Free energy of the lattice gas with at most two particles to a bond on the four-dimensional hypercubic lattice

The infinite four-dimensional hypercubic lattice has a site at each integer (x,y,z,w). Bonds join sites that differ by (1,0,0,0), (0,1,0,0), (0,0,1,0) or (0,0,0,1). Each site holds n = 0 to 2 particles, and cᵢⱼ is 1 if nᵢ + nⱼ > 2 and otherwise 0. The Boltzmann weight has a factor (1 − cᵢⱼ) for each bond and (1/3)^nᵢ for each site. Z sums these weights on a box of N sites with free boundaries. Bound p = lim (ln Z)/N, which is −βf per site.

Bounds are rounded outwards (lower ones down, upper ones up), and the gaps between them come from the printed numbers.

Give the states 0, 1, 2 independent probabilities (3/4, 1/4, 0) on every site, which breaks no exclusion. By Gibbs–Bogoliubov, p is at least any state's entropy plus its mean log weight, here 0.5623 + (1/4) ln(1/3), so p ≥ 0.2876.

Order the sites by w, then z, then y, then x, and write the weight as a product of one factor W per site, which depends on that site and on a few earlier ones, its shield. Summing over the last site turns its W into a number R(shield), and so on backwards, so each site multiplies Z by between min R and max R. Moving a positive factor from some sites in one W to their translates in another leaves p unchanged, and can make R more even. Site 0 is the origin, and its shield is the first k of 1, 2, … = (−1,0,0,0), (0,−1,0,0), (0,0,−1,0), (0,0,0,−1), (1,−1,0,0), (0,1,−1,0), (1,0,−1,0), (0,0,1,−1), (0,1,0,−1), (1,0,0,−1), (1,1,−1,0). States that break an exclusion within the shield cannot occur, and are left out.

With nothing moved, only the sites that interact with site 0 matter.
W = (1 − c₀₁)(1 − c₀₂)(1 − c₀₃)(1 − c₀₄) · (1/3)^n₀, so R(0000) = 1 + 1/3 + 1/9 = 13/9, R(0001) = R(0010) = R(0011) = R(0100) = R(0101) = R(0110) = R(0111) = R(1000) = R(1001) = R(1010) = R(1011) = R(1100) = R(1101) = R(1110) = R(1111) = 1 + 1/3 = 4/3, and otherwise R = 1.
Hence 1 ≤ e^p ≤ 13/9, and 0.000 ≤ p ≤ 0.368.

At k = 4, move factors from 1 to 0; 2 to 0; 3 to 0 and 4 to 0.
W = (1 − c₀₁)(1 − c₀₂)(1 − c₀₃)(1 − c₀₄) · (1/3)^n₀ · (20/21)^(n₀ − n₁) · (39/40)^(3n₀² − n₂² − n₃² − n₄²). The 81 sums run from R(2000) = 1.103 to R(2222) = 1.494.
Hence, rounding outwards, 1.102 ≤ e^p ≤ 1.494, and 0.097 ≤ p ≤ 0.402.

Next, arbitrary moved factors are optimized for each side separately, the lower one by a local search. The upper bound is then the Markov entropy decomposition, which replaces the entropy per site by that of a site given its shield. Gaps are relative to Δ ≈ 0.293, the midpoint of the best bounds.
k | shield states | p ≥ | p ≤ | gap/Δ | time
4 | 81 | 0.288 | 0.333 | 15% | 0.2 s
5 | 162 | 0.288 | 0.315 | 9.2% | 0.4 s
6 | 324 | 0.288 | 0.314 | 8.9% | 0.5 s
7 | 756 | 0.288 | 0.304 | 5.5% | 0.8 s
8 | 1,512 | 0.288 | 0.304 | 5.5% | 1 s
9 | 3,528 | 0.288 | 0.304 | 5.5% | 3 s
10 | 9,072 | 0.2895 | 0.2973 | 2.7% | 9 s
11 | 16,848 | 0.2895 | 0.2973 | 2.7% | 25 s

Adding (1,0,0,−1) at k = 10 divides the gap by 2.1, while adding (0,0,1,−1) at k = 8 doesn't change it to the digits shown. The Bethe approximation, 0.2964, is not excluded by the bounds. At k = 6, the upper bound is 0.368 with nothing moved, 0.333 with one-site factors and 0.314 with pairs, as with all factors.

The local distribution that attains the k = 11 upper bound has, uncertified, ⟨nᵢ⟩ = 0.250, against 0.250 in the product state. With the weight (1/3)^(nᵢ) changed to w^(nᵢ), w = 5/18 gives p ≤ 0.2545 and w = 2/5 gives p ≤ 0.3460. As p is convex in ln w, with slope ⟨nᵢ⟩, chords to p ≥ 0.2895 prove 0.19 ≤ ⟨nᵢ⟩ ≤ 0.31, averaged over sites. For the entropy s = p − ⟨nᵢ⟩ ln(1/3) that means 0.49 ≤ s ≤ 0.64, out of ln 3 = 1.099.